SU(2) fermions at fillings 1/3, 9/10 and 3/2 of the lowest Landau level, with dipolar repulsion

Fermions with two degenerate flavours on the infinite plane are confined to the lowest Landau level, with ν particles per flux quantum. Lengths are in magnetic lengths. Parallel dipoles stand side by side in a frozen Gaussian transverse state with oscillator length 0.8. The net contact term is tuned to zero, and the rest falls as 1/r³. The pair potential is v(r) = (4/√π) ∫₀^∞ s² exp(−s²r²) ds/(1 + 1.28s²)^(3/2). We bound ε, the least interaction energy per particle less the uniform mean field, over all flavour states, in this projected model.

Bounds are rounded outwards: lower ones and their terms down, and upper ones (the trial states' energies) up. Gaps and percentages come from the printed numbers.

The guiding centres Rⱼ have a structure factor s = ⟨|Σⱼ exp(ik·Rⱼ)|²⟩/N ≥ 0, averaged over angles and without the mean density's peak. Write x = k² and [f] = ∫s f exp(−x/2) dx. A particle has on average aₘ = 2ν − 2(−1)ᵐ + [Lₘ] ≥ 0 partners of relative angular momentum m, with Laguerre's Lₘ(x). Swapping a pair's flavours gives −(−1)ᵐ, so the SU(2) generators' structure factor, also nonnegative, has moments [Lₘ]′ = 3 − (3/2)aₘ for even m and −3 + (1/2)aₘ for odd m. Pairs of holes can't be negative in number either, so aₘ ≥ 12 − 12/ν for odd m and 4 − 4/ν for even m. With U = v̂/(4π), ε = ε₀ + [U]/2, where ε₀ = −½∫U exp(−x/2) dx = −0.19670, rounded down. Since s ≥ 0, any W ≤ U has [W] ≤ [U], and any Y ≥ 0 has [Y] ≥ 0. A certificate is a W whose moment the constraints bound from below. Interval arithmetic proves each inequality for all x > 0.

ν = 1/3.
W = 0.169L₀ + 0.023L₁ = 0.192 − 0.023x ≤ U

x | 0.5 | 1 | 2 | 3 | 4 | 7 | 10 | 15
U | 0.2615 | 0.2069 | 0.1528 | 0.1235 | 0.1045 | 0.0725 | 0.0560 | 0.0408
W | 0.1805 | 0.1690 | 0.1460 | 0.1230 | 0.1000 | 0.0310 | −0.0380 | −0.1530

So [W] = 0.292 − 0.384ν + 0.169a₀ + 0.023a₁, and ε ≥ −0.19670 + 0.08200 = −0.11470.

ν = 9/10.
W = 0.079245L₀ − 0.00011L₁ − 0.00084L₂ + 0.000005L₃ = 0.0783 + 0.001775x − 0.000825x²/2 − 0.000005x³/6 ≤ U
Y = 0.00039L₀ − 0.00022L₁ + 0.00056L₂ − 0.00001L₃ = 0.00072 − 0.00087x + 0.00053x²/2 + 0.00001x³/6 ≥ 0

x | 0.5 | 1 | 1.6 | 4 | 8.5 | 15 | 48.3
U | 0.2615 | 0.2069 | 0.1699 | 0.1045 | 0.0632 | 0.0408 | 0.0148
W | 0.0791 | 0.0797 | 0.0801 | 0.0787 | 0.0631 | 0.0093 | −0.8922
Y | 0.0004 | 0.0001 | 0.00001 | 0.0016 | 0.0135 | 0.0529 | 0.7647

So [W] − [Y]′ = 0.15348 − 0.1566ν + 0.07983a₀ + 0.00001a₃, and ε ≥ −0.19670 + 0.00627 = −0.19043.

ν = 3/2.
W = 0.152L₀ + 0.016L₁ = 0.168 − 0.016x ≤ U

x | 0.5 | 1 | 2 | 4 | 7 | 10 | 15
U | 0.2615 | 0.2069 | 0.1528 | 0.1045 | 0.0725 | 0.0560 | 0.0408
W | 0.1600 | 0.1520 | 0.1360 | 0.1040 | 0.0560 | 0.0080 | −0.0720

So [W] ≥ 0.03466 + 0.152(a₀ − 4/3) + 0.016(a₁ − 4), and ε ≥ −0.19670 + 0.01733 = −0.17937.

Upper bounds come from Hartree–Fock states with full flavours and one partly filled. Uniform occupation f of a flavour gives its particles fε₀. One crystal with nearly the same aₘ as another is left out.

State | ν = 1/3 | ν = 9/10 | ν = 3/2
uniform occupation | −0.0655 | −0.1770 | −0.1639
stripes | −0.0920 (period 4) | −0.1788 (period 5.7) | −0.1712 (period 3.9)
triangular Wigner crystal | −0.0991 | −0.1793 (of holes) | −0.1720
triangular crystal of 2-particle bubbles | −0.0843 | – | −0.1707

Optimized lower bounds follow, first from the pair constraints up to a given m, and last with one group of them left out.

Constraints | ν = 1/3 | ν = 9/10 | ν = 3/2 | Time
s ≥ 0 alone | −0.1967 | −0.1967 | −0.1967 | –
m ≤ 1 | −0.1144 | −0.1935 | −0.1793 | 0.03 s
m ≤ 3 | −0.1099 | −0.1904 | −0.1793 | 0.03 s
m ≤ 5 | −0.1099 | −0.1903 | −0.1793 | 0.04 s
m ≤ 7 | −0.1099 | −0.1902 | −0.1793 | 0.07 s
m ≤ 11 | −0.1098 | −0.1900 | −0.1792 | 0.09 s
m ≤ 15 | −0.1098 | −0.1900 | −0.1792 | 0.1 s
m ≤ 19 | −0.1098 | −0.1900 | −0.1792 | 0.2 s
m ≤ 19 without aₘ ≥ 0 | −0.1967 | −0.1967 | −0.1792 | –
m ≤ 19 without the flavour channel | −0.1098 | −0.1903 | −0.1792 | –
m ≤ 19 without hole pairs | – | – | −0.1967 | –

With gaps relative to the best trial energy:
At ν = 1/3, −0.1098 ≤ ε ≤ −0.0991 (11%); at maximal polarization, the pair constraints of the one partly filled flavour give ε ≥ −0.1094.
At ν = 9/10, −0.1900 ≤ ε ≤ −0.1793 (6.0%); at maximal polarization, the pair constraints of the one partly filled flavour give ε ≥ −0.1794.
At ν = 3/2, −0.1792 ≤ ε ≤ −0.1720 (4.2%); at maximal polarization, the pair constraints of the one partly filled flavour give ε ≥ −0.1786.

The first amplitudes at the relaxations' optima are uncertified, and 0 means under 0.0005.

m | 0 | 1 | 2 | 3 | 4 | 5 | 6 | 7
pseudopotential Vₘ | 0.246 | 0.0705 | 0.0339 | 0.0205 | 0.0139 | 0.0102 | 0.00792 | 0.00636
ν = 1/3: aₘ with pair constraints | 0 | 0 | 0 | 0 | 0.49 | 5.36 | 0.12 | 0
in the best trial state | 0 | 0.28 | 0 | 1.40 | 0 | 2.08 | 0 | 1.52
ν = 9/10: aₘ with pair constraints | 0 | 2.43 | 3.19 | 0.47 | 0.62 | 3.08 | 0.78 | 5.50
in the best trial state | 0 | 3.56 | 0 | 3.56 | 0 | 3.56 | 0 | 3.56
ν = 3/2: aₘ with pair constraints | 1.33 | 4.00 | 1.40 | 5.56 | 1.69 | 4.00 | 1.33 | 4.00